A one-dimensional mixture of four Bose gases with contact repulsion

Spinless particles fill an infinite line, with ħ = 1, total density 1 and pair potentials λc δ(x − x′). We bound the ground-state energy per particle, E, at λ = 0.05, 0.1, 1 and 2.

Species | Density | Mass | c with A | c with B | c with C | c with D
A (boson) | 0.5 | 1 | 6 | 3 | 3 | 1
B (boson) | 0.1 | 1 | 3 | 4 | 1 | 0
C (boson) | 0.2 | 1 | 3 | 1 | 4 | 1
D (boson) | 0.2 | 1 | 1 | 0 | 1 | 2

Bounds on E and e(γ) are rounded outwards (lower ones down, upper ones up). Gaps come from the printed numbers.

A Lieb–Liniger gas of density n, inverse mass μ and coupling g has the energy density μn³e(γ)/2, with γ = g/(μn). Here e rises from γ at weak coupling to π²/3, and is enclosed from its integral equation, at the unrounded γ. The lowest state of any symmetry is bosonic, so this is a lower bound for any set of species that share μ and g. Split H into such pieces, where the μ's of those that hold a species add to at most its 1/mass, and the g's of those that hold a pair to at most its λc. The pieces' energies add to a lower bound.

λ | Piece | n | μ | g | γ | e(γ) ≥ | Energy
0.05 | ABC | 0.8 | 0.2 | 0.05 | 0.313 | 0.2446 | 0.01252
0.05 | ACD | 0.9 | 0.23 | 0.05 | 0.242 | 0.1949 | 0.01634
0.05 | AB | 0.6 | 0.28 | 0.1 | 0.595 | 0.4230 | 0.01279
0.05 | AC | 0.7 | 0.17 | 0.05 | 0.420 | 0.3159 | 0.00921
0.05 | A | 0.5 | 0.12 | 0.05 | 0.833 | 0.5547 | 0.00416
0.05 | B | 0.1 | 0.52 | 0.05 | 0.962 | 0.6201 | 0.00016
0.05 | C | 0.2 | 0.4 | 0.05 | 0.625 | 0.4402 | 0.00070
0.05 | D | 0.2 | 0.77 | 0.05 | 0.325 | 0.2529 | 0.00078
So E ≥ 0.0566.
0.1 | ABC | 0.8 | 0.2 | 0.1 | 0.625 | 0.4402 | 0.02254
0.1 | ACD | 0.9 | 0.23 | 0.1 | 0.483 | 0.3555 | 0.02980
0.1 | AB | 0.6 | 0.28 | 0.2 | 1.19 | 0.7290 | 0.02204
0.1 | AC | 0.7 | 0.17 | 0.1 | 0.840 | 0.5583 | 0.01628
0.1 | A | 0.5 | 0.12 | 0.1 | 1.67 | 0.9283 | 0.00696
0.1 | B | 0.1 | 0.52 | 0.1 | 1.92 | 1.023 | 0.00027
0.1 | C | 0.2 | 0.4 | 0.1 | 1.25 | 0.7557 | 0.00121
0.1 | D | 0.2 | 0.77 | 0.1 | 0.649 | 0.4542 | 0.00140
So E ≥ 0.1005.
1 | ABC | 0.8 | 0.27 | 1 | 4.63 | 1.705 | 0.1178
1 | ACD | 0.9 | 0.33 | 1 | 3.37 | 1.444 | 0.1737
1 | AB | 0.6 | 0.21 | 2 | 15.9 | 2.604 | 0.0591
1 | AC | 0.7 | 0.19 | 1 | 7.52 | 2.098 | 0.0684
1 | B | 0.1 | 0.52 | 1 | 19.2 | 2.705 | 0.0007
1 | C | 0.2 | 0.21 | 1 | 23.8 | 2.803 | 0.0024
1 | D | 0.2 | 0.67 | 1 | 7.46 | 2.092 | 0.0056
So E ≥ 0.427. Unused coupling: AA 1.
2 | ABC | 0.8 | 0.33 | 2 | 7.58 | 2.104 | 0.1777
2 | ACD | 0.9 | 0.42 | 2 | 5.29 | 1.815 | 0.2779
2 | AB | 0.6 | 0.058 | 4 | 115 | 3.178 | 0.0199
2 | AC | 0.7 | 0.192 | 2 | 14.9 | 2.567 | 0.0845
2 | B | 0.1 | 0.612 | 2 | 32.7 | 2.922 | 0.0009
2 | C | 0.2 | 0.058 | 2 | 172 | 3.214 | 0.0007
2 | D | 0.2 | 0.58 | 2 | 17.2 | 2.649 | 0.0061
So E ≥ 0.567. Unused coupling: AA 2.

From above, a group of species shares one Lieb–Liniger wavefunction, with μ averaged over its particles and g over its pairs. Groups that overlap are independent, and add the mean field λc n n′ for each two of their species. Separate domains divide the line; n is then the density inside one, and its energy is weighted by its share.

λ | Group | Domain (share) | n | μ | g | γ | e(γ) ≤ | Energy
0.05 | ABC | 1 (1) | 0.8 | 1 | 0.20625 | 0.258 | 0.2066 | 0.05289
0.05 | D | 1 (1) | 0.2 | 1 | 0.1 | 0.500 | 0.3660 | 0.00146
Mean field adds 0.00700, so E ≤ 0.0614.
0.1 | ABC | 1 (1) | 0.8 | 1 | 0.4125 | 0.516 | 0.3756 | 0.09615
0.1 | D | 1 (1) | 0.2 | 1 | 0.2 | 1.00 | 0.6393 | 0.00256
Mean field adds 0.01400, so E ≤ 0.1128.
1 | A | 1 (0.72) | 25/36 | 1 | 6 | 8.64 | 2.205 | 0.2658
1 | D | 1 (0.72) | 5/18 | 1 | 2 | 7.20 | 2.065 | 0.0159
1 | B | 2 (0.28) | 5/14 | 1 | 4 | 11.2 | 2.390 | 0.0152
1 | C | 2 (0.28) | 5/7 | 1 | 4 | 5.60 | 1.863 | 0.0951
Mean field adds 0.2103, so E ≤ 0.603.
2 | AC | 1 (0.79) | 70/79 | 1 | 452/49 | 10.4 | 2.340 | 0.6430
2 | B | 2 (0.21) | 10/21 | 1 | 8 | 16.8 | 2.636 | 0.0299
2 | D | 2 (0.21) | 20/21 | 1 | 4 | 4.20 | 1.625 | 0.1474
So E ≤ 0.821.

Method | λ = 0.05 | λ = 0.1 | λ = 1 | λ = 2
E ≥, pieces of one species (0.04 s per λ) | 0.0311 | 0.0533 | 0.173 | 0.199
E ≥, pieces of up to two species (0.1 s) | 0.0533 | 0.0942 | 0.366 | 0.447
E ≥, pieces of up to three species (0.1 s) | 0.0566 | 0.1005 | 0.427 | 0.567
E ≥, pieces of up to four species (0.1 s) | 0.0566 | 0.1005 | 0.427 | 0.567
E ≤, all independent | 0.0617 | 0.1144 | 0.784 | 1.420
E ≤, one group | 0.0635 | 0.1181 | 0.677 | 0.960
E ≤, all apart | 0.0894 | 0.1628 | 0.804 | 1.074
E ≤, best grouping | 0.0614 | 0.1128 | 0.603 | 0.821
best gap/upper bound | 7.8% | 11% | 29% | 31%